One electron on the bare nuclei of C₄H₅N₃ (SMILES Nc1ncccn1)

The 12 nuclei of C₄H₅N₃ are fixed by this idealized Z-matrix, in bohr and degrees:
N1
C2 N1 2.61
N3 C2 2.53 N1 117.5
C4 N3 2.54 C2 116.5 N1 −179
C5 C4 2.59 N3 123.5 C2 1
C6 C5 2.59 C4 115.2 N3 0
N7 C6 2.54 C5 123.5 C4 0
H8 N1 1.91 C2 109.4 N3 24
H9 N1 1.91 C2 109.4 N3 154
H10 C4 2.05 N3 115.2 C2 −179
H11 C5 2.04 C4 122.4 N3 180
H12 C6 2.05 C5 121.2 C4 180
One nonrelativistic electron in ℝ³ has H = −½Δ − Σ Zᵢ/rᵢ in atomic units. We enclose the deepest levels of this ion, C₄H₅N₃⁴⁹⁺.

Bounds are rounded outwards (lower ones down, upper ones up). Percentages come from the printed numbers.

Near a nucleus Z, the other 11 attract by Φ + U₁ + U₂ + …, where the multipole Uₗ has the angular mean square (Mₗrˡ)²/(2l+1), so M₁ is the field. Its 1s level should be near e = −Z²/2 − Φ. Distances are shown rounded, but all sums use them unrounded.
N1: Φ = 6/2.61 + 2×7/4.39 + 2×6/6.69 + 6/7.71 + 2×1/1.91 + 2×1/8.28 + 1/9.75 ≈ 9.449, so e ≈ −33.949. The fields, 0.88 from C2, 0.36 from N7, 0.36 from N3, 0.27 from H8 and 7 more, combine to M₁ = 1.73; M₂ = 0.438 and M₃ = 0.233.
C2: Φ = 7/2.61 + 7/2.53 + 2×6/4.31 + 6/5.10 + 7/2.52 + 2×1/3.71 + 1/6.13 + 1/7.14 + 1/6.12 ≈ 13.195, so e ≈ −31.195. The fields, 1.1 from N7, 1.1 from N3, 1.0 from N1, 0.32 from C6 and 7 more, combine to M₁ = 0.719; M₂ = 0.753 and M₃ = 0.386.
N3: Φ = 7/4.39 + 6/2.53 + 6/2.54 + 6/4.52 + 6/5.10 + 7/4.47 + 1/4.51 + 1/5.92 + 1/3.88 + 1/6.37 + 1/7.15 ≈ 11.341, so e ≈ −35.841. The fields, 0.94 from C2, 0.93 from C4, 0.36 from N1, 0.35 from N7 and 7 more, combine to M₁ = 1.84; M₂ = 0.592 and M₃ = 0.250.
C4: Φ = 7/6.69 + 6/4.31 + 7/2.54 + 6/2.59 + 6/4.37 + 7/5.10 + 1/7.01 + 1/7.97 + 1/2.05 + 1/4.07 + 1/6.28 ≈ 11.416, so e ≈ −29.416. The fields, 1.1 from N3, 0.89 from C5, 0.32 from C2, 0.31 from C6 and 7 more, combine to M₁ = 1.70; M₂ = 0.596 and M₃ = 0.288.
C5: Φ = 7/7.71 + 6/5.10 + 2×7/4.52 + 2×6/2.59 + 1/8.52 + 1/8.53 + 2×1/4.05 + 1/2.04 ≈ 11.034, so e ≈ −29.034. The fields, 0.89 from C4, 0.89 from C6, 0.34 from N3, 0.34 from N7 and 7 more, combine to M₁ = 1.70; M₂ = 0.530 and M₃ = 0.259.
C6: Φ = 7/6.69 + 6/4.31 + 7/5.10 + 6/4.37 + 6/2.59 + 7/2.54 + 1/7.96 + 1/7.01 + 1/6.28 + 1/4.07 + 1/2.05 ≈ 11.419, so e ≈ −29.419. The fields, 1.1 from N7, 0.89 from C5, 0.32 from C2, 0.31 from C4 and 7 more, combine to M₁ = 1.70; M₂ = 0.597 and M₃ = 0.288.
N7: Φ = 7/4.39 + 6/2.52 + 7/4.47 + 6/5.10 + 6/4.52 + 6/2.54 + 1/5.91 + 1/4.51 + 1/7.15 + 1/6.37 + 1/3.89 ≈ 11.353, so e ≈ −35.853. The fields, 0.95 from C2, 0.93 from C6, 0.36 from N1, 0.35 from N3 and 7 more, combine to M₁ = 1.85; M₂ = 0.596 and M₃ = 0.253.

Cutting space into disjoint balls and their exterior, with Neumann conditions, lowers every level. For a nucleus alone in a ball of radius d, the slopes of hydrogen's regular s and p solutions at Zd give floors, in units of Z²: N (d = 0.8) has its first two levels above −0.503×49 and −0.181×49; C (d = 0.8) has its first two levels above −0.509×36 and −0.193×36; H (d = 0.6) has no level under −2.557. In C2's ball the others attract by at most Σ Z/(distance − 0.8) ≈ 7/1.81 + 7/1.73 + 2×6/3.51 + 6/4.30 + 7/1.72 + 2×1/2.91 + 1/5.33 + 1/6.34 + 1/5.32, which rounds up to 18.1. The exterior's potential is harmonic, so it is lowest on some ball's surface. For each ball, here are that attraction, the floors under its first two levels, and the floor under the potential on its surface.
ball | others | first | second | surface
N1 | 12.3 | −37.0 | −21.2 | −21.1
C2 | 18.1 | −36.5 | −25.1 | −25.6
N3, N7 | 15.0 | −39.7 | −23.9 | −23.8
C4, C6 | 15.2 | −33.6 | −22.2 | −22.7
C5 | 14.6 | −33.0 | −21.6 | −22.1
H8 (the worst H) | 13.7 | −16.3 | – | −15.4
So at most 7 levels lie under ρ = −25.6, set by C2's surface, and the ground energy is at least −39.7, against −1250 for the united atom.

With that count, Temple's lower bound lies about σ²/(−25.6 − e) under the energy of a trial function with variance σ². A plain 1s has σ² ≈ M₁²/Z² + 9M₂²/2Z⁴ + 45M₃²/Z⁶. The factor 1 + Σ Uₗ(1/(lZ²) + r/((l+1)Z)), over l ≤ L, cancels those multipoles and gains about 9M₁²/4Z⁴ + 15M₂²/2Z⁶ + 525M₃²/8Z⁸.
N1: σ² ≈ 1.73²/49 + 0.438²/534 + 0.233²/2614 ≈ 0.061, and with every remainder bounded it is at most 0.062, costing 0.062/8.35 = 0.0074. Polarizing gains 0.0028 + 1.2×10⁻⁵ + 6.2×10⁻⁷, and leaves σ² ≤ 0.00063, 9.9×10⁻⁵, 7.1×10⁻⁵ for L = 1, 2, 3.
C2: σ² ≈ 0.719²/36 + 0.753²/288 + 0.386²/1037 ≈ 0.016, and with every remainder bounded it is at most 0.017, costing 0.017/5.60 = 0.0030. Polarizing gains 0.00090 + 9.1×10⁻⁵ + 5.8×10⁻⁶, and leaves σ² ≤ 0.0023, 0.00020, 2.8×10⁻⁵ for L = 1, 2, 3.
N3: σ² ≈ 1.84²/49 + 0.592²/534 + 0.250²/2614 ≈ 0.070, and with every remainder bounded it is at most 0.071, costing 0.071/10.2 = 0.0070. Polarizing gains 0.0032 + 2.2×10⁻⁵ + 7.1×10⁻⁷, and leaves σ² ≤ 0.00080, 0.00012, 7.9×10⁻⁵ for L = 1, 2, 3.
C4: σ² ≈ 1.70²/36 + 0.596²/288 + 0.288²/1037 ≈ 0.082, and with every remainder bounded it is at most 0.083, costing 0.083/3.82 = 0.022. Polarizing gains 0.0050 + 5.7×10⁻⁵ + 3.2×10⁻⁶, and leaves σ² ≤ 0.0018, 0.00034, 0.00023 for L = 1, 2, 3.
C5: σ² ≈ 1.70²/36 + 0.530²/288 + 0.259²/1037 ≈ 0.081, and with every remainder bounded it is at most 0.083, costing 0.083/3.43 = 0.024. Polarizing gains 0.0050 + 4.5×10⁻⁵ + 2.6×10⁻⁶, and leaves σ² ≤ 0.0016, 0.00031, 0.00023 for L = 1, 2, 3.
C6: σ² ≈ 1.70²/36 + 0.597²/288 + 0.288²/1037 ≈ 0.082, and with every remainder bounded it is at most 0.083, costing 0.083/3.82 = 0.022. Polarizing gains 0.0050 + 5.7×10⁻⁵ + 3.2×10⁻⁶, and leaves σ² ≤ 0.0018, 0.00034, 0.00023 for L = 1, 2, 3.
N7: σ² ≈ 1.85²/49 + 0.596²/534 + 0.253²/2614 ≈ 0.071, and with every remainder bounded it is at most 0.071, costing 0.071/10.3 = 0.0069. Polarizing gains 0.0032 + 2.3×10⁻⁵ + 7.3×10⁻⁷, and leaves σ² ≤ 0.00081, 0.00012, 8.0×10⁻⁵ for L = 1, 2, 3.

Lehmann's method treats the 7 functions together: if (H−λ)(H−ρ) is negative on the span of m of them, m levels lie between λ and ρ. Terms between sites are bounded by Cauchy–Schwarz. This and Ritz's upper bounds take 1.1 s of interval arithmetic. The table has each level's enclosure without polarization, its widths before rounding as L grows, and the best enclosure.
level | near | L=0 | widths at L=1, 2, 3 | best | width/Φ
1 | N7 | [−35.8598, −35.8528] | 8×10⁻⁵, 1×10⁻⁵, 7×10⁻⁶ | [−35.856072, −35.856064] | 7×10⁻⁵%
2 | N3 | [−35.8483, −35.8413] | 8×10⁻⁵, 1×10⁻⁵, 7×10⁻⁶ | [−35.844594, −35.844586] | 7×10⁻⁵%
3 | N1 | [−33.9567, −33.9492] | 7×10⁻⁵, 1×10⁻⁵, 8×10⁻⁶ | [−33.952122, −33.952114] | 8×10⁻⁵%
4 | C2 | [−31.1980, −31.1949] | 0.0004, 4×10⁻⁵, 6×10⁻⁶ | [−31.195964, −31.195957] | 5×10⁻⁵%
5 | C6 | [−29.441, −29.418] | 0.0005, 9×10⁻⁵, 6×10⁻⁵ | [−29.42392, −29.42385] | 0.0006%
6 | C4 | [−29.439, −29.416] | 0.0005, 9×10⁻⁵, 6×10⁻⁵ | [−29.42154, −29.42147] | 0.0006%
7 | C5 | [−29.059, −29.034] | 0.0004, 9×10⁻⁵, 7×10⁻⁵ | [−29.03932, −29.03924] | 0.0007%

Only the rounding of the Z-matrix makes Φ differ within {N3, N7} and {C4, C6}, which symmetry would make equivalent. The N levels spread over at least 1.90, from N7 up to N1. The C levels spread over at least 2.15, from C2 up to C5. To more digits C4's e is in [−29.4163573, −29.4163572], so level 6 lies between 0.00511 and 0.00519 below it. The balls' −39.7 was 11% too low.